A Landau-level droplet of six spin-polarized fermions at L = 42 with V₁ and V₃ repulsion: bounds from smaller clusters

Six spin-polarized fermions in the plane are restricted to one Landau level, with orbitals of angular momentum 0, 1, 2, … and total angular momentum L = 42, which leaves 811 states. A pair of relative angular momentum m (odd) has the energy V_m = 1 at m = 1, 0.25 at m = 3 and 0 beyond. Bound the least interaction energy E.

Bounds are rounded outwards (lower ones down, upper ones up), the certificate's constant down, and the first term of each S(x) up. Gaps come from the printed numbers.

The energy is Σ V_m n_m, where n_m ≥ 0 is the mean number of pairs with that m, so conditions on the n_m bound it from below. The m of the 15 pairs sum to 6/2 times the part of L that isn't in the centre of mass, so Σ m n_m ≤ 6·42/2 = 126, a mean m ≤ 42/5. That allows n₅ = 15, so it gives only E ≥ 0.

The guiding-centre structure factor at wave number √x is a mean square. Averaged over directions, that says S(x) = 3 exp(x/2) + Σ n_m L_m(x) ≥ 0, with Laguerre's L_m. With the first term rounded up, that optimum has S(0.7) ≈ 4.26 + 15·(−0.573) ≈ −4.3. Imposing it at 19 points up to x = 5 gives 0.15, at n₃ ≈ 0.614, n₅ ≈ 10.07, n₁₇ ≈ 4.13 and n₁₉ ≈ 0.194 (rounded afterwards). The rounded certificate is V_m ≥ 0.4483 − 0.0329 m + 0.57 L_m(0.5) + 0.0563 L_m(0.6) for m = 1, 3, …, 41, so E ≥ 15·0.4483 − 0.0329·126 − 0.57·3.86 − 0.0563·4.05 ≥ 0.15.

Clusters give another bound. Let e_k(M) be the least energy of k particles with angular momentum M. Any k of the six have the same energy per pair as the whole, and a mean internal M ≤ 42(k − 1)/5, so the lower convex hull of e_k over all M ≤ 42 bounds that energy. Only M near the mean are listed, but the hull also takes in the others, bounded by diagonalization or by the hull for k − 1.
k = 3, mean M ≤ 84/5: the bound on e₃(15) is already 0, so there is no gain.
k = 4, mean M ≤ 126/5: for M = 21 to 30, e₄ ≥ 0.4966, 0.2095, 0.2095, 0.2095, 0.2095, 0.0564, 0.0564, 0.0549, 0.0549, 0. The hull rests on M = 22 and 26, so E ≥ (15/6)·[(1/5)·0.2095 + (4/5)·0.0564] ≥ 0.21.
k = 5, mean M ≤ 168/5: for M = 29 to 38, e₅ ≥ 1.1688, 0.7312, 0.7312, 0.6718, 0.6598, 0.5615, 0.4148, 0.4148, 0.3499, 0.3499. The hull rests on M = 30 and 35, so E ≥ (15/10)·[(7/25)·0.7312 + (18/25)·0.4148] ≥ 0.75.

From above, the best single configuration, in the orbitals 0, 6, 7, 8, 10, 11, has n₁, n₃, …, n₁₅ ≈ 1.67, 3.16, 2.81, 1.42, 0.89, 0.96, 1.30, 1.06 and, from all its unrounded n_m, E ≤ 2.47. Diagonalization gives 0.56, 3.35, 3.62, 1.83, 0.91, 0.91, 1.13, 1.15 and E ≤ 1.40, with two units of L in the centre of mass.
bound | largest matrix | E ≥ | gap/1.40 | time
pairs | 1 | 0.00 | 100% | –
pairs and S(x) | 1 | 0.15 | 89% | 9 ms
k = 3 | 37 | 0.00 | 100% | 20 ms
k = 4 | 169 | 0.21 | 85% | 50 ms
k = 5 | 831 | 0.75 | 46% | 0.5 s

For L = 39 to 44, the best of these methods, rerun at each L, put E in [0.98, 1.59], [0.90, 1.40], [0.83, 1.40], [0.75, 1.40], [0.67, 1.37], [0.60, 1.25].